The monomer–dimer gas on a two-dimensional net with coordination 4 and 5

The infinite net has sites A, B and C in each cell (r₁,r₂). The bonds are A–A(0,1), A–B, A–B(1,0), A–C(0,−1), B–B(0,1), B–C, C–C(0,1) and their translates, where a bare letter means cell 0. Dimers cover bonds, no two sharing a site, with activity z = 1. Bound the pressure p = lim (ln Z)/N per site.

Bounds are rounded outwards (lower ones down, upper ones up). Gaps and percentages come from the printed numbers.

By Heilmann–Lieb the matching polynomial's roots are real, with squares x ≤ 4(5 − 1) = 16. So p is the mean of g(x) = ½ ln(1 + x), whose derivatives alternate in sign. By Godsil, ⟨xᵏ⟩ counts closed walks of length 2k on the tree of self-avoiding paths.

From A or B, the paths of 1, 2, … steps number 5, 19, 70, 238, 822, and the closed walks of 2, 4, … steps 5, 5² + 4×4 + 3 = 44, 5³ + 2×5×19 + 4×4² + 3² + 70 = 458, then 5164 and 60998.
From C, the paths of 1, 2, … steps number 4, 14, 54, 190, 678, and the closed walks of 2, 4, … steps 4, 4² + 2×4 + 2×3 = 30, 4³ + 2×4×14 + 2×4² + 2×3² + 54 = 280, then 2926 and 32728.
With seven rings of 4 bonds per cell, the mean first departs from that on the tree of all non-reversing paths at k = 4: 13310/3 − 8×7/3 = 4418.

For k = 0, 1, …, the moments mₖ = ⟨xᵏ⟩ begin 1, 14/3, 118/3, 1196/3, 4418, 154724/3, 1868332/3, 23100308/3. The means of (16 − x)xᵏ begin 34/3, 106/3, 692/3, 5882/3, 57340/3, 607252/3.

A Gauss, Radau or Lobatto rule replaces the spectrum by a few weighted nodes with the same moments up to order K, fixing none, one or both ends of x's range as nodes. The others are the roots of a polynomial that is orthogonal under the weight which vanishes at those ends. The rule integrates a Hermite interpolant of g, whose remainder has one sign, so rules with a node at 0 give lower bounds and the others upper bounds.
K = 1: Lobatto gives (17/24) g(0) + (7/24) g(16), so p ≥ 0.413.
   Gauss gives g(14/3), so p ≤ 0.868.
K = 2: Radau gives (79/177) g(0) + (98/177) g(59/7), so p ≥ 0.621.
   Radau gives (578/657) g(53/17) + (79/657) g(16) ≈ 0.623 + 0.170, so p ≤ 0.793.
K = 3: Lobatto gives 0.3701 g(0) + 0.57142 g(346/53) + (235/4016) g(16) ≈ 0 + 0.5768 + 0.0829, so p ≥ 0.659.
   Gauss, from the roots of 79x² − 968x + 1410, gives 0.6645 g(1.690) + 0.3355 g(10.56) ≈ 0.329 + 0.411, so p ≤ 0.740.
K = 4: Radau, from the roots of 705x² − 11107x + 33389, gives 0.2781 g(0) + 0.4940 g(4.044) + 0.2279 g(11.71) ≈ 0 + 0.3997 + 0.2897, so p ≥ 0.689.
   Radau, from the roots of 3073x² − 31659x + 36157, gives 0.5898 g(1.308) + 0.3808 g(8.994) + 0.02936 g(16) ≈ 0.247 + 0.438 + 0.042, so p ≤ 0.727.
K = 5: Lobatto, from the roots of 36157x² − 501924x + 1270339, gives 0.24613 g(0) + 0.46662 g(3.330) + 0.27221 g(10.55) + 0.015038 g(16) ≈ 0 + 0.342 + 0.333 + 0.021, so p ≥ 0.696.
   Gauss, from the roots of 27859x³ − 539842x² + 2556175x − 1801486, gives 0.47359 g(0.8510) + 0.36095 g(6.129) + 0.16546 g(12.40) ≈ 0.146 + 0.354 + 0.215, so p ≤ 0.715.
K = 6: Radau, from the roots of 900743x³ − 20596199x² + 132146426x − 207047999, gives 0.1999 g(0) + 0.39998 g(2.3215) + 0.27303 g(7.7222) + 0.12710 g(12.822) ≈ 0 + 0.24007 + 0.29567 + 0.16690, so p ≥ 0.7026.
   Radau, from the roots of 2501371x³ − 43905635x² + 182480146x − 108037067, gives 0.4312 g(0.7077) + 0.35786 g(5.2749) + 0.2033 g(11.57) + 0.007591 g(16) ≈ 0.1154 + 0.3286 + 0.2573 + 0.0108, so p ≤ 0.7121.

Gaps are relative to the last row's midpoint, p ≈ 0.707, and some odd K are skipped.
K | p ≥ | p ≤ | gap/p
6 | 0.7026 | 0.7121 | 1.3%
7 | 0.7042 | 0.7092 | 0.71%
8 | 0.7058 | 0.7085 | 0.38%
10 | 0.70669 | 0.70744 | 0.11%
12 | 0.70693 | 0.70715 | 0.031%
13 | 0.70696 | 0.70709 | 0.018%
These rules and 13 exact moments took 1 s. The Mayer series begins 7/3 − 59/6 + 598/9 − 2209/4 ≈ −493.3, with growing terms. Over a range of z, K = 8 gives:
z | p ≥ | p ≤
1/4 | 0.329699 | 0.329729
1/2 | 0.49800 | 0.49839
1 | 0.7058 | 0.7085
2 | 0.945 | 0.956
4 | 1.207 | 1.236
10 | 1.575 | 1.644

The covered share of the sites is ρ = ⟨zx/(1 + zx)⟩. Its derivatives in x alternate too, and the rules without the top node are Padé approximants. These are the first few.
ρ ≤ 14z/(3 + 14z) ≤ 0.8236
ρ ≥ 98z/(21 + 177z) ≥ 0.4949
ρ ≤ (1106z + 4230z²)/(237 + 2904z + 4230z²) ≤ 0.7240
ρ ≥ (9870z + 72308z²)/(2115 + 33321z + 100167z²) ≥ 0.6060
ρ ≤ (390026z + 4270426z² + 5404458z³)/(83577 + 1619526z + 7668525z² + 5404458z³) ≤ 0.6812
K = 13 gives 0.65542 ≤ ρ ≤ 0.65631. The Bethe approximation, which ignores rings, gives p ≈ 0.7052, and that lies 0.25% of p below the lower bound.